Ground-space overlaps and the gap of a qutrit chain with a matrix-product ground state

On an infinite chain with the states |0⟩, |1⟩, |2⟩, Ω has amplitudes ⋯A(s₁)A(s₂)⋯, where
A(0) = [[1,−1], [1,3]]
A(1) = [[1,1], [−2,−2]]
A(2) = [[2,3], [1,2]]
In H = Σhᵢ, each h projects 2 adjacent sites on the kernel of their density matrix in Ω. Bound the bulk gap Δ.

All bounds are rounded outwards (lower ones down, upper ones up). Percentages come from the printed bounds.

The entries of A(s₁)A(s₂) give the 2-site states that occur in Ω:
(1,1): 3|01⟩ + |02⟩ + 2|10⟩ − |11⟩ + 3|12⟩ + 5|20⟩ − 4|21⟩ + 7|22⟩
(1,2): −4|00⟩ + 3|01⟩ + |02⟩ + 2|10⟩ − |11⟩ + 5|12⟩ + 7|20⟩ − 4|21⟩ + 12|22⟩
(2,1): 4|00⟩ − 5|01⟩ + 5|02⟩ − 4|10⟩ + 2|11⟩ − 6|12⟩ + 3|20⟩ − 3|21⟩ + 4|22⟩
(2,2): 8|00⟩ − 5|01⟩ + 9|02⟩ − 4|10⟩ + 2|11⟩ − 10|12⟩ + 5|20⟩ − 3|21⟩ + 7|22⟩
They span 4 of 9 dimensions. Products of length 2 span all 2×2 matrices and 3 sites have exactly 4 zero-energy states. So on any longer stretch those differ only by their end indices, and Ω is the infinite chain's only one.

Lower bounds. Let εₘ be the least nonzero level of m consecutive terms with open ends. Terms more than 1 apart commute, so their products are ≥ 0, and ‖h‖ ≤ 1. Squaring the block and adding its translates, as Knabe did, then gives Δ ≥ (mεₘ − 1)/(m − 1), which no length below makes positive. A semidefinite program also finds a γ for which H² − γH splits into positive m-term pieces and positive distant products, so Δ ≥ γ.
m | largest matrix | εₘ ≥ | unknowns in the program | γ | seconds
2 | 27 | 0.1196 | 15 | fails (≈ −0.37) | 0.02
3 | 81 | 0.1022 | 276 | 0.0726 | 0.1
4 | 243 | 0.0949 | 3003 | 0.08262 | 12
5 | 729 | 0.0910 | – | not run | 0.5

The transfer map E(X) = ΣA(s)XA(s)ᵀ is [[6,6,6,11], [1,5,0,1], [1,0,5,1], [6,9,9,17]] on X₁₁,X₁₂,X₂₁,X₂₂. From (x − 2)(x − 3)(x − 5)(x − 23) = 0 its top eigenvalue is λ = 23, with left eigenvector L = [[6,9], [9,14]] and right R = [[15,2], [2,21]]. The next in modulus is 5, so the correlation length is 0.655.

Inner products of n-site ground states are entries of Eⁿ:
E²: [[114,165,165,265], [17,40,15,33], [17,15,40,33], [156,234,234,373]]
E³: [[2604,3894,3894,6089], [355,599,474,803], [355,474,599,803], [3642,5463,5463,8525]]
They fix δ = ‖G_XY G_YZ − G_XYZ‖, where G projects on the zero-energy states of adjacent stretches X, Y, Z. Following Fannes, Nachtergaele and Werner, cover the chain by blocks XY of m terms, s = |X| = |Z| sites apart. Each is at least εₘ(1 − G), and those projectors add up to an operator with gap at least 1 − 2δ. Averaging over the s placements gives Δ ≥ (s/m)εₘ(1 − 2δ):
2+1+2 sites: δ ≤ 0.859, no bound
2+2+2 sites: δ ≤ 0.261, Δ ≥ (2/3)·0.1022·0.478 ≥ 0.0325
3+2+3 sites: δ ≤ 0.261, Δ ≥ (3/4)·0.0949·0.478 ≥ 0.0340
3+3+3 sites: δ ≤ 0.0639, Δ ≥ (3/5)·0.0910·0.8722 ≥ 0.0476
Nachtergaele's martingale method instead sorts an excitation by the leftmost site Z at which it leaves the ground space. If YZ has n sites and m terms, X is infinite and δ√n < 1, then Δ ≥ εₘ(1 − δ√n)²/m:
∞+2+1 sites: δ ≤ 0.256, δ√3 ≤ 0.444, Δ ≥ 0.1196·0.556²/2 ≥ 0.0184
∞+3+1 sites: δ ≤ 0.0627, δ√4 ≤ 0.126, Δ ≥ 0.1022·0.874²/3 ≥ 0.0260
∞+4+1 sites: δ ≤ 0.0144, δ√5 ≤ 0.033, Δ ≥ 0.0949·0.967²/4 ≥ 0.0221
∞+5+1 sites: δ ≤ 0.00319, δ√6 ≤ 0.008, Δ ≥ 0.0910·0.992²/5 ≥ 0.0179

One site has density matrix [[2424,−1562,3836], [−1562,1040,−2433], [3836,−2433,6196]]/9660. A single mode Σₓe^(ikx)(Oₓ − ⟨O⟩)Ω is orthogonal to Ω, so Δ is at most its energy f/S, where f and S are the Fourier sums over all x of ⟨O₀†HOₓ⟩ and of the connected Cₓ = ⟨O₀†Oₓ⟩. Cₓ and S come from unrounded values:
O | ⟨O⟩ | C₀, C₁, C₂ | f | k | S | Δ ≤
|0⟩⟨0| | 202/805 | 0.188, −0.00305, −0.000315 | 0.278 − 0.0407 cos k | 0 | 0.181 | 1.32
|0⟩⟨1| | −0.162 | 0.0815, −0.00490, −0.000208 | 0.123 − 0.0213 cos k | 0 | 0.0714 | 1.43
|0⟩⟨2| | 137/345 | 0.484, 0.0112, 0.00224 | 0.704 − 0.0926 cos k | 0 | 0.512 | 1.20
|1⟩⟨0| | −0.162 | 0.225, −0.00490, −0.000208 | 0.165 − 0.0311 cos k | 0 | 0.215 | 0.623
|1⟩⟨1| | 52/483 | 0.0961, −0.00691, −0.000601 | 0.0705 − 0.00974 cos k | π/2 | 0.0973 | 0.725
|1⟩⟨2| | −0.252 | 0.578, 0.0150, 0.00374 | 0.433 − 0.0884 cos k | 0 | 0.618 | 0.558
|2⟩⟨0| | 137/345 | 0.0932, 0.0112, 0.00224 | 0.05019 − 0.007664 cos k | 0 | 0.1213 | 0.351
|2⟩⟨1| | −0.252 | 0.0442, 0.0150, 0.00374 | 0.02488 + 0.00003465 cos k | 0 | 0.08394 | 0.297
|2⟩⟨2| | 0.641 | 0.230, −0.0211, −0.00194 | 0.1198 − 0.03163 cos k | 0 | 0.1834 | 0.481
Optimizing a plane wave of one tensor that replaces the A's on 1, 2, 3, 4, 5 sites (8, 24, 72, 216, 648 parameters, 3 s) gives Δ ≤ 0.08331, 0.08297, 0.08291, 0.08290, 0.08290 at k = 0.

So 0.08262 ≤ Δ ≤ 0.08290, a width of 0.34% of the upper bound. Overlapping blocks reach 57% of the upper bound, and the martingale method 31%.